An exciton in a polarizable monolayer in a magnetic field

The Rytova–Keldysh attraction with screening length r₀ = 25 is v = ∫₀^∞ e^(−t) dt/√(r² + 625t²). In excitonic units the relative motion in the continuum plane has H = −½∇² + V, with V = −v + 0.005r² for equal masses and zero pseudomomentum in a field B = 0.2. Enclose E, the second level with angular momentum m = 1.

Bounds are rounded outwards (lower ones down, upper ones up), and coefficients so as to lower each tangent and raise the parabola. Gaps and percentages come from the printed numbers.

On radial functions, with measure r dr, H = −½(d²/dr² + (1/r)d/dr) + 0.5/r² + V. Near 0, v ≈ 0.04 ln(28.07/r) + 0.0016r, and far out v ≈ 1/r − 625/r³. Since V ≥ −1/r, the Coulomb level with one node, n = 5/2, gives E ≥ −1²/(2·2.5²) = −2/25. V is convex in 1/r, so it lies above its tangent at r = 5, 0.3329 − 1.42/r. Hence E ≥ 0.3329 − 1.42²/(2·2.5²) ≥ 0.1715. V is concave in r², so it lies below the parabola −0.0862 + 0.005458r² that touches at r = 6. Its frequency is ω = √0.010916, so E ≤ −0.0862 + 4ω ≤ 0.3318.

Some values, each from the unrounded v:
r | r·v | V | tangent | parabola
0.2 | 0.0396 | −0.198 | −6.77 | −0.0860
0.6 | 0.0929 | −0.153 | −2.03 | −0.0842
1 | 0.135 | −0.130 | −1.09 | −0.0807
3 | 0.281 | −0.0488 | −0.140 | −0.0371
4 | 0.334 | −0.00357 | −0.0221 | 0.00113
6 | 0.419 | 0.110 | 0.0962 | 0.110
8 | 0.485 | 0.259 | 0.155 | 0.263
10 | 0.538 | 0.446 | 0.191 | 0.460
30 | 0.793 | 4.47 | 0.286 | 4.83

Temple's E ≥ ⟨H⟩ − variance/(ρ − ⟨H⟩) needs a floor ρ under all but two levels of m = 1. The tangent at r = 5.8, with n = 7/2, gives 0.4667 − 2.144²/(2·3.5²) ≥ 0.279, which is below E. Counting nodes in a staircase below V gives ρ = 0.52.

Lehmann's and Ritz's bounds from r (1 + αr)exp(−αr), with a geometric sequence of α chosen afresh in each row. The moments (uncertified) are Ritz's, and the variance is that of the mixture with the highest Temple bound. Gaps are relative to the last ⟨v⟩.
functions | first α | ratio | ⟨r⟩ | ⟨v⟩ | variance | lower | upper | gap/⟨v⟩ | seconds, given the α
2 | 0.63 | 1.2 | 5.43 | 0.0826 | 0.025 | 0.20 | 0.37 | 2.2 | 0.01
3 | 0.75 | 1.2 | 5.64 | 0.0785 | 0.0080 | 0.294 | 0.336 | 0.54 | 0.01
4 | 0.7 | 1.3 | 6.00 | 0.0761 | 0.0051 | 0.307 | 0.335 | 0.36 | 0.01
6 | 0.7 | 1.2 | 5.64 | 0.0775 | 9.0e-4 | 0.3205 | 0.3238 | 0.043 | 0.02
9 | 0.6 | 1.2 | 5.66 | 0.0773 | 9.5e-5 | 0.32279 | 0.32313 | 0.0044 | 0.03
13 | 0.4 | 1.2 | 5.66 | 0.0773 | 1.4e-5 | 0.323051 | 0.323092 | 5.3e-4 | 0.03
18 | 0.3 | 1.2 | 5.66 | 0.0773 | 2.1e-6 | 0.3230799 | 0.3230874 | 9.7e-5 | 0.04

So 0.3230799 ≤ E ≤ 0.3230874. Half of the variance comes from r < 1.5 with two functions, and from r < 8.2 with 18. Relative to ⟨v⟩, the earlier lower bounds fall short of the best upper one by 521% (Coulomb) and 196% (tangent).

Varying r₀:
r₀ | tangent | parabola | lower | upper
8.75 | 0.1215 | 0.2909 | 0.269490 | 0.269532
17.5 | 0.1568 | 0.3183 | 0.306434 | 0.306475
25 | 0.1715 | 0.3318 | 0.323079 | 0.323088
35 | 0.186 | 0.3433 | 0.336875 | 0.336917
70 | 0.2092 | 0.3628 | 0.359516 | 0.359558